Relaxation rate of a birth–death process with self-repressed production

A count n = 0, 1, 2, … rises by one at rate b(n) = 40/(n + 2) (self-repressed production) and falls by one at rate d(n) = 2n + 0.1n(n − 1) (decay + pairwise competition). Bound the generator's gap Δ, with no cut-off on n.

Bounds are rounded outwards (lower ones down, upper ones up), and the constant B in Hardy's inequality is rounded up. Percentages come from the printed bounds.

For any observable f, the differences f(n+1) − f(n) decay under a tridiagonal matrix whose row n is −d(n), a(n) = b(n) + d(n+1), −b(n+1). Constants drop out, so its lowest level is Δ. A positive trial vector with successive ratios v(n) gives Chen's Barta-type bound Δ ≥ inf κ(n), κ = a(n) − d(n)/v(n−1) − b(n+1)v(n).
With v = 1, κ = (n³ + 15n² + 56n + 260)/[5(n + 2)(n + 3)], and runs 26/3, 83/15, 4.4, 59/15, 3.75, 26/7, 169/45, 173/45, …. Its least value is at n = 5, so Δ ≥ 26/7.
With v = 21/20, κ = (n⁴ + 66n³ + 731n² + 2046n + 10080)/[210(n + 2)(n + 3)], and runs 8, 359/70, 4.2, 137/35, 82/21, 113/28, 4.25, …. Its least value is at n = 4, so Δ ≥ 82/21.

From π(n+1)/π(n) = b(n)/d(n+1), the equilibrium π runs 0.0060, 0.060, 0.189, 0.287, 0.249, 0.138, 0.053, 0.014, 0.0030, …, with median 3. Hardy's inequality gives Δ ≥ 1/(4B), where B is the largest product of a tail's probability and the resistance Σ1/(πb) between it and the median. From the unrounded π, the largest on each side are 0.255 × 0.529 for n ≤ 2 and 0.209 × 1.04 for n ≥ 5. So Δ ≥ 1/(4 × 0.218) ≥ 1.14.

To force κ ≥ x, take p(n) = b(n+1)v(n) from the pivots p(n) = a(n) − x − b(n)d(n)/p(n−1):
n | b | d | a | p at x = 4.1, rounded down | at 4.2, up
0 | 20 | 0 | 22 | 17.9 | 17.8
1 | 40/3 | 2 | 263/15 | 11.9 | 11.9
2 | 10 | 4.2 | 16.6 | 8.97 | 8.88
3 | 8 | 6.6 | 17.2 | 7.21 | 7.06
4 | 20/3 | 9.2 | 56/3 | 6.05 | 5.78
5 | 40/7 | 12 | 145/7 | 5.28 | 4.66
6 | 5 | 15 | 23.2 | 4.89 | 2.91
7 | 40/9 | 18.2 | 1172/45 | 5.4 | −5.95
8 | 4 | 21.6 | 29.2 | – | –
As p(7) ≥ (4/3)b(8), continue with v = 4/3. Then κ(8 + j) − 4.1 ≥ (3j⁴ + 192j³ + 3627j² + 24938j + 53480)/[120(j + 10)(j + 11)] ≥ 0, so Δ ≥ 4.1. The pivot −5.95 shows that a finite block has a level at or below 4.2, so Δ ≤ 4.2.

The same two tests, with x optimized:
pivots kept | tail v | Δ ≥ | Δ ≤ | width over the best upper bound | seconds
2 | 21/20 | 3.90 | 14.2 | 250% | 0.1
3 | 21/20 | 3.90 | 9.50 | 136% | 0.1
5 | 21/20 | 4.035 | 5.35 | 32% | 0.1
7 | 51/50 | 4.1213 | 4.28 | 3.8% | 0.1
9 | 51/50 | 4.12441 | 4.1312 | 0.16% | 0.1
10 | 1 | 4.12457 | 4.12549 | 0.022% | 0.1
12 | 1 | 4.12457 | 4.12459 | <0.001% | 0.1

So 4.12457 ≤ Δ ≤ 4.12459, a width of under 0.001% of the upper bound. Hardy reaches 28% of that bound, and v = 21/20 reaches 95%. The test function n has ⟨b⟩/Var n ≈ 7.89/1.90, about 1.01 times that bound (uncertified).